A moment hierarchy for spins 5/2 on a polyhedron of 12 triangles and 8 quadrilaterals

All 16 sites have spin s = 5/2. H = Σ J Sᵢ·Sⱼ over 34 bonds:
J = 1 on the path 1–2–…–16, 1–4, 1–7, 1–9, 2–4, 2–10, 3–12, 3–13, 4–6, 5–13, 5–15, 6–15, 7–9, 8–15, 8–16, 9–11, 10–12, 11–16, 12–14, 14–16
It has 2.8×10¹² states and 8 site symmetries. Enclose its ground-state energy E₀.

Bounds, including those in the coupled state's steps, are rounded outwards (lower ones down, upper ones up). Gaps and percentages come from the printed bounds.

Luttinger–Tisza. As a matrix, J + diag(μ) ⪰ 0 for μ = 4 on {1,3,8,14}, 2 on {2,5,6,7,10,11,13,16} and 3 on {4,9,12,15}. Then H + ½Σ μSᵢ² is a sum of squares, and E₀ ≥ −½Σ μ s(s+1) = −½(4×4×8.75 + 8×2×8.75 + 4×3×8.75) ≥ −192.50. With s² instead, unentangled states have ⟨H⟩ ≥ −137.50.

Or split H into solvable pieces and their symmetry images, and add up the minima. S(A) sums the spins on the sites A:
  0.5 S₄·S(1,3,5,6) ≥ −0.5×(5/2)×(10 + 1) = −13.75; likewise S₉·S(1,8,10,11), S₁₂·S(3,10,11,14) and S₁₅·S(5,6,8,14)
  0.25 S(1,2,4)² ≥ 0.25×(1/2)×(3/2) = 0.1875 [8 images]
  0.5 S₂·S(1,10) ≥ −0.5×(5/2)×(5 + 1) = −7.5 [8 images]
  0.25 S(4,5,6)² ≥ 0.25×(1/2)×(3/2) = 0.1875; likewise S(5,6,15)², S(9,10,11)² and S(10,11,12)²
Pairs in several pieces get their full J: 2×0.5 = 1 on 1–2, 1–4, 2–4, 2–10, 4–5, 5–6 (and pairs equivalent by symmetry). Subtract the squares' s(s+1) terms, 9×8.75 = 78.75. So E₀ ≥ −4×13.75 + 8×0.1875 − 8×7.5 + 4×0.1875 − 78.75 = −191.5. Luttinger–Tisza's optimum would make 0.5 S₄·S(1,3,5,6) ≈ −17.5, below its minimum.

From above, couple spins of sizes a and b to c (a ⊗ b → c), step by step. In a coupled state Sᵢ acts as gᵢS(A) (projection theorem), with g = 1 at first. Joining A to B adds the energy K times the product S(A)·S(B), where K = Σ J gᵢgⱼ over the bonds between them:
  Align S(1,3,8,14) to 10: g = 1/4.
  Align S(4,7,15) to 15/2: g = 1/3.
  Align S(9,12,16) to 15/2: g = 1/3.
  S(4,7,15) with S₆, 15/2 ⊗ 5/2 → 5: product (30 − 63.75 − 8.75)/2 = −21.25, K = 3×1×(1/3) = 1, energy −21.25; g scales by (63.75 − 21.25)/30 = 17/12 and −5/12.
  S(4,6,7,15) with S₁₃, 5 ⊗ 5/2 → 15/2: product (63.75 − 30 − 8.75)/2 = 12.5, K = 0, energy 0; g scales by (30 + 12.5)/63.75 = 2/3 and 1/3.
  S(4,6,7,13,15) with S₅, 15/2 ⊗ 5/2 → 5: product (30 − 63.75 − 8.75)/2 = −21.25, K = 2×1×(17/54) + 1×(−5/18) + 1×(1/3) = 37/54, energy −3145/216; g scales by (63.75 − 21.25)/30 = 17/12 and −5/12.
  S(1,3,8,14) with S(4,5,6,7,13,15), 10 ⊗ 5 → 5: product (30 − 110 − 30)/2 = −55, K = 6×1×(1/4)×(289/648) + 2×1×(1/4)×(17/36) = 391/432, energy < −49.780; g scales by (110 − 55)/30 = 11/6 and −5/6.
  S(1,3…8,13,14,15) with S₁₀, 5 ⊗ 5/2 → 15/2: product (63.75 − 30 − 8.75)/2 = 12.5, K = 0, energy 0; g scales by (30 + 12.5)/63.75 = 2/3 and 1/3.
  S(9,12,16) with S₁₁, 15/2 ⊗ 5/2 → 5: product (30 − 63.75 − 8.75)/2 = −21.25, K = 3×1×(1/3) = 1, energy −21.25; g scales by (63.75 − 21.25)/30 = 17/12 and −5/12.
  S(1,3…8,10,13,14,15) with S(9,11,12,16), 15/2 ⊗ 5 → 5/2: product (8.75 − 63.75 − 30)/2 = −42.5, K = 6×1×(11/36)×(17/36) + 2×1×(−1445/5832)×(17/36) + 2×1×(1/3)×(17/36) + 1×(−5/12)×(1/3) + 1×(−85/324)×(17/36) > 0.68377, energy < −29.060; g scales by (63.75 − 42.5)/8.75 = 17/7 and −10/7.
  S(1,3…16) with S₂, 5/2 ⊗ 5/2 → 0: product (0 − 8.75 − 8.75)/2 = −8.75, K = 2×1×(187/252) + 1×(−24565/40824) + 1×(17/21) > 1.6919, energy < −14.804.
So E₀ ≤ −2×21.25 − 3145/216 − 49.780 − 29.060 − 14.804 < −150.70, with S = 0.

Matrix-product states of spin 0 keeping 10, 30, 100 and 300 multiplets (58 s) certify E₀ ≤ −151.09, −154.44, −155.30 and −155.42. From below, minimize ⟨H⟩ over moments that obey ⟨O†O⟩ ≥ 0 for O in a growing span of operators, and two commutator conditions that any ground state meets. Quadratics are Sᵢ·Sⱼ, Sᵢ×Sⱼ and the symmetric traceless tensors SᵢᵃSⱼᵇ (also with i = j). Gaps are relative to the best trial energy, −155.42:
  the identity and the 16 spins, which is Luttinger–Tisza with the best μ (23 moments, <0.1 s): E₀ ≥ −192.50, gap 24%
  + quadratics on the 34 bonds (315 moments, 0.1 s): E₀ ≥ −156.79, gap 0.88%
  + quadratics on 88 pairs within distance 2 (972 moments, 1 s): E₀ ≥ −156.18, gap 0.49%
  + quadratics on all 120 pairs (1031 moments, 2 s): E₀ ≥ −156.03, gap 0.39%
  + ⟨[H, Sᵢ·Sⱼ×Sₖ]⟩ = 0 (1031 moments, 4 s): E₀ ≥ −155.97, gap 0.35%
  + ⟨[O†, [H, O]]⟩ ≥ 0 (1031 moments, 9 s): E₀ ≥ −155.86, gap 0.28%
So −9.742 ≤ E₀/16 ≤ −9.713. Entanglement gains at least −137.5 + 155.42 = 17.92, and the enclosure's width, 0.44, is 2.5% of that.

The quadratics gain 36.47 in reaching −156.03. That bound falls to −159.05 (8% of the gain lost) without Sᵢ·Sⱼ, falls to −181.73 (70% of the gain lost) without Sᵢ×Sⱼ and barely changes without the tensors.

Uncertified mean ⟨Sᵢ·Sⱼ⟩ in the last relaxation (trial state in brackets), for 48 of the 120 pairs:
  distance 1: −6.48 (−6.53) on 8 pairs like 1–2, −6.39 (−6.42) on 8 pairs like 1–4, 4.93 (5.16) on 4 pairs like 2–4, −7.47 (−7.43) on 4 pairs like 2–10, −6.57 (−6.65) on 8 pairs like 4–5, 4.90 (5.22) on 2 pairs like 5–6
  distance 2: 5.96 (5.97) on 4 pairs like 1–3
  distance 3: −5.72 (−5.74) on 8 pairs like 1–12
  distance 4: 5.67 (5.69) on 2 pairs like 1–14
The pieces' gap of 23% arises as the trial state's unrounded correlations give 0.5 S₄·S(1,3,5,6) ≈ −13.07 against −13.75, 0.25 S(1,2,4)² ≈ 2.7 against 0.1875, 0.5 S₂·S(1,10) ≈ −6.98 against −7.5 and 0.25 S(4,5,6)² ≈ 2.5 against 0.1875.

With ⟨H⟩ at most the trial energy, quadratics and commutators certify that in any ground state ⟨Sᵢ·Sⱼ⟩, averaged over the 2 pairs like 5–6, is in [3.84, 5.57], out of [−8.75, 6.25]. Likewise S(S+1) ≤ 2.3, so the total spin is at most 1.